One hole at infinite repulsion on a graph of seven sites and ten bonds

Six electrons, at most one to a site, move with the hopping T for each spin, whose one-particle matrix is also called T. For this Hamiltonian H, enclose the lowest eigenvalue E₀, and compare it with the fully polarized states, for
  (a) T = −(c₁†c₂ + c₁†c₃ + 3c₂†c₃ + 3c₂†c₄ + 3c₃†c₄ + 3c₄†c₅ + c₄†c₆ + 3c₄†c₇ + 3c₅†c₇ + 2c₆†c₇ + h.c.)
  (b) T = −(3c₁†c₂ + 3c₁†c₃ + 3c₂†c₃ + c₂†c₄ + c₃†c₄ + 2c₄†c₅ + c₄†c₆ + 3c₄†c₇ + c₅†c₇ + 2c₆†c₇ + h.c.)
  (c) T = −(c₁†c₂ + c₁†c₃ + c₂†c₃ + c₂†c₄ + c₃†c₄ + c₄†c₅ + c₄†c₆ + c₄†c₇ + c₅†c₇ + c₆†c₇ + h.c.)

Bounds are rounded outwards (lower ones down, upper ones up). Percentages come from the rounded numbers as printed.

(a) Split a state by the hole's site. Each hop maps one part unitarily onto another, so by Cauchy–Schwarz the energy is at least that of one particle whose amplitudes are the parts' norms, with every hopping negative (Nagaoka). For a positive vector, the least ratio of image to vector bounds that matrix from below. The negative hoppings map (3, 12, 12, 19, 12, 6, 13) to (−24, −96, −96, −153, −96, −45, −105), so E₀ ≥ −105/13 ≥ −8.0770.

Among polarized electrons the hole moves with −T. For the hole's amplitudes x in a polarized state, xᵀ(5 − T)x = (1/5)(5x₁ + x₂ + x₃)² + (1/5)(3x₄ + 5x₅ + 3x₇)² + (1/5)(x₄ + 5x₆ + 2x₇)² + (4/15)(x₄ + 3x₇)² + (1/120)(24x₂ + 14x₃ + 15x₄)² + (1/456)(38x₃ + 15x₄)² + (104/285)x₄², so no polarized state lies below −5.

Pair the electrons instead, in singlets (i,j) = (c†ᵢ↑c†ⱼ↓ + c†ⱼ↑c†ᵢ↓)/√2, and add up one pairing for each site of the hole:
hole | singlets | amplitude a
1 | (2,3)(4,6)(5,7) | 0
2 | (1,6)(3,4)(5,7) | 4
3 | (1,6)(2,4)(5,7) | 4
4 | (1,6)(2,3)(5,7) | 6
5 | (1,6)(2,3)(4,7) | 4
6 | (1,5)(2,3)(4,7) | −1
7 | (1,6)(2,3)(4,5) | 4
A hop moves one end of a singlet, and each loop of 2k sites by which two pairings differ gives their overlap a factor (−½)ᵏ⁻¹. The hops have the overlaps −1/2 on 1–2, 1–3, 4–6, 6–7; 1 on 2–3, 2–4, 3–4, 4–5, 4–7, 5–7. So ⟨H⟩ = −2Σ |Tᵢⱼ|·overlap·aᵢaⱼ/Σ aᵢ² = −2(48 + 72 + 72 + 72 + 3 + 72 + 48 + 4)/101 = −782/101 ≤ −7.7425, and no ground state is fully polarized.

Hence −8.0770 ≤ E₀ ≤ −7.7425, a gap of 4.3% of the trial energy's depth below the spectrum's mean (at 0). Numerically (uncertified) E₀ ≈ −7.7846, so the lower bound has 87% of the slack.

(b) The negative hoppings map (18, 19, 19, 12, 5, 5, 8) to (−114, −123, −123, −77, −32, −28, −51), so E₀ ≥ −123/19 ≥ −6.4737.

For the hole's amplitudes x in a polarized state, xᵀ(4 − T)x = (1/4)(4x₁ + 3x₂ + 3x₃)² + (1/4)(2x₄ + 4x₅ + x₇)² + (1/4)(x₄ + 4x₆ + 2x₇)² + (1/44)(8x₄ + 11x₇)² + (1/28)(7x₂ + 3x₃ + 4x₄)² + (2/35)(5x₃ + 2x₄)² + (109/220)x₄², so no polarized state lies below −4.

Pair the electrons instead:
hole | singlets | amplitude a
1 | (2,3)(4,7)(5,6) | 7
2 | (1,3)(4,7)(5,6) | 7
3 | (1,2)(4,7)(5,6) | 7
4 | (1,7)(2,3)(5,6) | −2
5 | (1,7)(2,3)(4,6) | −1
6 | (1,5)(2,3)(4,7) | 0
7 | (1,4)(2,3)(5,6) | −1
The hops have the overlaps 1 on 1–2, 1–3, 2–3, 4–5, 4–7; −1/2 on 2–4, 3–4, 4–6, 5–7, 6–7. So ⟨H⟩ = −2(147 + 147 + 147 + 7 + 7 + 4 + 6 − 1/2)/153 = −929/153 ≤ −6.0718, and no ground state is fully polarized.

Hence −6.4737 ≤ E₀ ≤ −6.0718, a gap of 6.6% of the trial energy's depth below the spectrum's mean (at 0). Numerically E₀ ≈ −6.1225, so the lower bound has 87% of the slack.

(c) The negative hoppings map (10, 15, 15, 22, 12, 12, 15) to (−30, −47, −47, −69, −37, −37, −46), so E₀ ≥ −69/22 ≥ −3.1364.

For the hole's amplitudes x in a polarized state, xᵀ(2 − T)x = (1/2)(2x₁ + x₂ + x₃)² + (1/2)(x₄ + 2x₅ + x₇)² + (1/2)(x₄ + 2x₆ + x₇)² + x₇² + (x₂ + x₃ + x₄)² + (1/2)(x₂ − x₃)², so no polarized state lies below −2.

Pair the electrons instead:
hole | singlets | amplitude a
1 | (2,3)(4,6)(5,7) | −1
2 | (1,6)(3,4)(5,7) | 2
3 | (1,6)(2,4)(5,7) | 2
4 | (1,6)(2,3)(5,7) | 3
5 | (1,6)(2,3)(4,7) | 2
6 | (1,5)(2,3)(4,7) | −1
7 | (1,6)(2,3)(4,5) | 2
The hops have the overlaps −1/2 on 1–2, 1–3, 4–6, 6–7; 1 on 2–3, 2–4, 3–4, 4–5, 4–7, 5–7. So ⟨H⟩ = −2(1 + 1 + 4 + 6 + 6 + 6 + 3/2 + 6 + 4 + 1)/27 = −73/27 ≤ −2.7037, and no ground state is fully polarized.

Hence −3.1364 ≤ E₀ ≤ −2.7037, a gap of 16% of the trial energy's depth below the spectrum's mean (at 0). Numerically E₀ ≈ −2.8314, so the lower bound has 70% of the slack.